The best shape of cluster for the attractive Hubbard model on the maple-leaf lattice at n = 4/3

Spin-½ electrons move on an infinite two-dimensional lattice with sites A, B, C, D, E and F in each cell. Each cell's bonds, with the far end's cell offset in brackets, are of three types:
  α: A–B, A–F, B–C, C–D, D–E, E–F
  β: A–D(1,0), B–E(0,1), F–C(1,−1)
  γ: A–E(1,0), B–D(1,0), B–F(0,1), C–E(0,1), A–C(1,−1), F–D(1,−1)
Each site has five bonds.

  H = −Σ_bonds t T_ij + Σ_sites U d_i,

with T_ij = Σ_σ (c†_iσ c_jσ + h.c.), n_i = n_i↑ + n_i↓ and d_i = n_i↑ n_i↓. Here t = 1 and U = −2. There are n = 4/3 electrons per site, or 8 per cell, and e is the ground-state energy per site.

Which of these clusters of five sites gives the highest lower bound on e? Sites are named by position, so B10 is site B of cell (1,0).
  (a) A00 B00 D01 E01 E10
  (b) A00 B00 C00 F01 C10
  (c) A00 B00 F00 E01 F01
  (d) A00 B00 A01 C10 D10
  (e) A00 B00 C00 D10 E10
  (f) A00 B00 C00 E01 D10
  (g) A00 B00 C00 F01 D10
  (h) A00 B00 E01 F01 D10
  (i) A00 B00 F01 D10 E10

Bounds are rounded outwards (lower ones down, upper ones up). Gaps come from the printed numbers.

Averaging a ground state over the lattice's symmetries keeps its energy and gives equivalent terms equal means. All sites are equivalent. So if a cluster operator h has the same total coefficient, for each type of term, as one cell of H − μ Σ n_i, then 6e − 8μ = ⟨h⟩, which is at least the lowest level λ of h over all sectors of particle number and Sᶻ. Each bound has its own best μ, and a cluster's means refer to a mixture of the lowest states of h with the right density. A cell has six α bonds, three β bonds and six γ bonds, so with the sites numbered as listed, equal weights are:
cluster | bonds | shape | weight of a bond (α, β, γ) | of a site
(a) | α 12 34, β 24, γ 15 | path | 3, 3, 6 | 6/5
(b) | α 12 23, β 45, γ 24 | tree | 3, 3, 6 | 6/5
(c) | α 12 13 45, β 24, γ 25 | triangle, two dangling sites | 2, 3, 6 | 6/5
(d) | α 12 45, β 15, γ 25 34 | triangle, two dangling sites | 3, 3, 3 | 6/5
(e) | α 12 23 45, β 14, γ 15 24 | two triangles, one dangling site | 2, 3, 3 | 6/5
(f) | α 12 23, β 15 24, γ 25 34 | two triangles | 3, 3/2, 3 | 6/5
(g) | α 12 23, β 15, γ 24 25 45 | two triangles, one dangling site | 3, 3, 2 | 6/5
(h) | α 12 34, β 15 23, γ 24 25 45 | three triangles | 3, 3/2, 2 | 6/5
(i) | α 12 45, β 14, γ 15 23 24 34 | three triangles | 3, 3, 3/2 | 6/5

Upper bounds come from trial states. Uncorrelated sites, filled at random so as to minimize just the on-site terms, have energy −4/3. A BCS state (on-site pair amplitudes up to 0.20) gives e ≤ −2.3505. Separate strips holding 13/15 of the bonds, in matrix-product states of bond dimension 50, give e ≤ −2.2391. A gap is the distance from a lower bound to −2.3505, relative to the energy −4/3 + 2.3505 ≈ 1.0172 gained over the uncorrelated sites.

Each bound is at its best μ. N lists the particle numbers in one optimal mixture, with uncertified probabilities.
cluster | equal weights | optimized weights | gap | N | seconds
(a) | −4.1358 | −3.8794 | 150% | 6 (0.59), 7 (0.15), 8 (0.26) | 0.2
(b) | −3.9295 | −3.6009 | 123% | 4 (0.02), 5 (0.03), 6 (0.50), 7 (0.17), 8 (0.28) | 0.2
(c) | −3.6091 | −2.9286 | 57% | 6 (0.66), 7 (0.01), 8 (0.33) | 0.3
(d) | −3.3272 | −2.9285 | 57% | 6 (0.66), 7 (0.01), 8 (0.33) | 0.3
(e) | −3.1048 | −2.7758 | 42% | 6 (0.54), 7 (0.25), 8 (0.21) | 0.2
(f) | −3.1989 | −2.8647 | 51% | 4 (0.125), 5 (0.206), 6 (0.033), 7 (0.151), 8 (0.485) | 0.2
(g) | −3.2594 | −2.7828 | 42% | 6 (0.67), 8 (0.33) | 0.2
(h) | −3.0009 | −2.7853 | 43% | 6 (0.67), 8 (0.33) | 0.2
(i) | −3.0861 | −2.7680 | 41% | 6 (0.62), 7 (0.09), 8 (0.29) | 0.2

Cluster (i) is best after optimization, while with equal weights (h) is best. Reweighting helps (c) most, by 0.6805.

The weights of (a), at μ = 1.69, round to
  h = −4.91 T_12 − 1.09 T_34 − 3 T_24 − 6 T_15 − 6.18 d_1 − 3.58 d_2 + 0.46 d_3 − 1.07 d_4 − 1.63 d_5 − 3.62 n_1 − 1.39 n_2 − 1.08 n_3 − 1.26 n_4 − 2.79 n_5.
With 0, 1, 2, … electrons the lowest levels are about 0.00, −10.89, −24.13, −28.54, −33.73, −35.28, −36.795, −36.796, −36.799, −34.03, −32.28. The proved minimum gives e ≥ [−36.7986 + 1.69 × 8]/6 ≥ −3.8798. A separate certificate, not shown, has less rounded coefficients, and its own minimum over all particle numbers gives −3.8794.

The weights of (e), at μ = 0.63, round to
  h = −3.17 T_12 − 0.91 T_23 − 1.92 T_45 − 3 T_14 − 1.87 T_15 − 4.13 T_24 + 0.24 d_1 − 7.8 d_2 + 0.08 d_3 − 1.99 d_4 − 2.53 d_5 − 2.88 n_1 + 1.03 n_2 − 0.06 n_3 − 2.19 n_4 + 0.32 n_5.
The levels are about 0.00, −8.99, −18.75, −19.58, −21.64, −21.679, −21.695, −21.693, −21.696, −20.17, −19.56. The proved minimum gives e ≥ [−21.6961 + 0.63 × 8]/6 ≥ −2.7761. A separate certificate with less rounded coefficients gives −2.7758.

For (i), at μ = 0.83, h is the sum over rows of the coefficient times the average of the operators.
operators | equal share | mean at equal shares (uncertified) | optimized coefficient, rounded
T_ij on α bonds, total −6:
  T_12 | 1/2 | 1.32 | −4.61
  T_45 | 1/2 | 1.23 | −1.39
T_ij on γ bonds, total −6:
  T_15 | 1/4 | 0.07 | −1.45
  T_23 | 1/4 | 0.41 | −0.88
  T_24 | 1/4 | −0.05 | −3.42
  T_34 | 1/4 | 0.65 | −0.25
d_i, total −12:
  d_1 | 1/5 | 0.32 | −3.41
  d_2 | 1/5 | 0.53 | −7.07
  d_3 | 1/5 | 0.85 | 0.28
  d_4 | 1/5 | 0.27 | −0.48
  d_5 | 1/5 | 0.59 | −1.32
n_i, total −4.98:
  n_1 | 1/5 | 1.05 | −1.61
  n_2 | 1/5 | 1.37 | −0.36
  n_3 | 1/5 | 1.84 | −0.35
  n_4 | 1/5 | 0.93 | −2.43
  n_5 | 1/5 | 1.47 | −0.23
The terms that leave no choice add −3 T_14.
The levels are about 0.00, −9.19, −19.74, −20.77, −22.63, −22.98, −23.241, −23.249, −23.262, −22.25, −21.96. The proved minimum gives e ≥ [−23.2625 + 0.83 × 8]/6 ≥ −2.7705. A separate certificate with less rounded coefficients gives −2.7680. Equal weights let ⟨n_3⟩ exceed ⟨n_4⟩ by 0.91, and the optimum brings both to about 1.33.

The gap 0.4175 of (i) splits among the terms of H by the difference of their uncertified means:
term | coefficient per site | mean in the bound | in the best trial state | part of the gap
T_ij on α bonds | −1 | 1.0987 | 0.7231 | 0.376
T_ij on β bonds | −0.5 | 0.0711 | 0.3854 | −0.157
T_ij on γ bonds | −1 | 0.6309 | 0.4687 | 0.162
d_i | −2 | 0.5015 | 0.4830 | 0.037

Two shapes can share H, each adding its own λ. Pairing (i) with (e) gives −2.7287 and with (g) −2.7679, and pairing it with (a), (b), (c), (d), (f) or (h) gains nothing at this precision.

Result: −2.7287 ≤ e ≤ −2.3505, a gap of 37%. The lower bound comes from pairing (i) with (e), by a separate certificate that is not shown.

With U set to zero, the optimized bounds become (a) −2.9641, (b) −2.6809, (c) −1.9768, (d) −1.9761, (e) −1.8214, (f) −1.9245, (g) −1.8214, (h) −1.8214 and (i) −1.8214, so now (e), (g), (h) and (i) tie for best.